Extinction rate of branching run-and-tumble particles

Each site of an infinite chain is empty (0) or holds a particle (moving right, R, or left, L). Strings of adjacent sites change as follows:
R → 0 and L → 0 at rate 1 each
R0 → 0R and 0L → L0 at rate 1 each
R → L and L → R at rate 0.5 each
R0 → RR and 0L → LL at rate 0.5 each
RL → 00 at rate 0.5
Bound the gap α above the empty state: the supremum of the rates at which the mean particle number decays exponentially from every finite start.

Bounds are rounded outwards (lower ones down, upper ones up). Percentages come from the printed bounds.

Let [w] count the occurrences of a pattern w, with * for any site, and let a prime denote the expected rate of change. Empty sites can be eliminated, as in [R0] = [R] − [RL] − [RR]. Then
[L]′ = −[L] + 0.5[R] − 0.5[LL] − [RL]
[R]′ = 0.5[L] − [R] − [RL] − 0.5[RR]
[LL]′ = 0.5[L] − 4.5[LL] + 0.5[LR] + 1.5[L*L] − 0.5[LLL] − 1.5[LRL] + 0.5[RLL]
[RL]′ = 0.5[LL] − 3.5[RL] + 0.5[RR] + 3[R*L] − 3[RLL] − 3[RRL]
[RR]′ = 0.5[R] + 0.5[LR] − 4.5[RR] + 1.5[R*R] − 1.5[RLR] + 0.5[RRL] − 0.5[RRR]

Lower bounds. These equations need not close. It is enough to find a combination F, at least a multiple of the particle number, with F′ ≤ −γF in every finite configuration; then α ≥ γ.
- F = [L] + [R] has F′ = −0.5[L] − 0.5[R] − 0.5[LL] − 2[RL] − 0.5[RR]. On the configurations R, L, RR, RL, LR, LL, −F′/F is 0.50, 0.50, 0.75, 1.50, 0.50, 0.75. In general −F′ − 0.5F = 0.5[RR] + 2[RL] + 0.5[LL] ≥ 0, so α ≥ 0.5.
- F = 5[L] + 5[R] − [LL] − 3[RL] − [RR] = 3[R] + 4[L] + [0L] + 2[R0] + [RR] has F′ = −3[L] − 3[R] + 0.5[LL] − [LR] + 0.5[RL] + 0.5[RR] − 1.5[L*L] + 0.5[LLL] + 1.5[LRL] − 9[R*L] − 1.5[R*R] + 8.5[RLL] + 1.5[RLR] + 8.5[RRL] + 0.5[RRR]. On the configurations R, L, RR, RL, LR, LL, −F′/F is 0.60, 0.60, 0.61, 0.79, 0.70, 0.61. In general −F′ − 0.6F = 0.1[RR] + 1.3[RL] + [LR] + 0.1[LL] + 1.5[R0R] + 9[R0L] + [RRR] + 0.5[RRL] + 0.5[RLL] + 1.5[L0L] + [LLL] ≥ 0, so α ≥ 0.6.

Upper bounds. Ending the process once its particles span more than 2 sites only speeds the decay. The shapes R, L, RR, RL, LR, LL then have the generator G = [[−2,0.5,0.5,0,0,0], [0.5,−2,0,0,0,0.5], [2,0,−4.5,0.5,0.5,0], [1,1,0.5,−3.5,0,0.5], [1,1,0.5,0,−6,0.5], [0,2,0,0.5,0.5,−4.5]]. The vector f = (19, 19, 16, 22, 11, 16) has −Gf = (20.5, 20.5, 17.5, 23, 12, 17.5) ≤ 1.10f, so α ≤ 1.10. Widths 1, 2, 3, 5, 7 with f optimized give 1.50, 1.08, 0.880, 0.733, 0.685 (the last in 2 s).

An F with F′ ≥ −γF likewise gives α ≤ γ. Linear programs over the patterns up to each length, verified in integers, give:
length | α ≥ | α ≤ | seconds
1 | 0.500 | 1.50 | 0.2
2 | 0.612 | 1.09 | 0.2
3 | 0.638 | 0.897 | 0.3
4 | 0.644 | 0.801 | 0.7
5 | 0.646 | 0.746 | 7

So 0.646 ≤ α ≤ 0.685, a width of 5.7% of the upper bound. Counts of single sites reach 73% of the upper bound.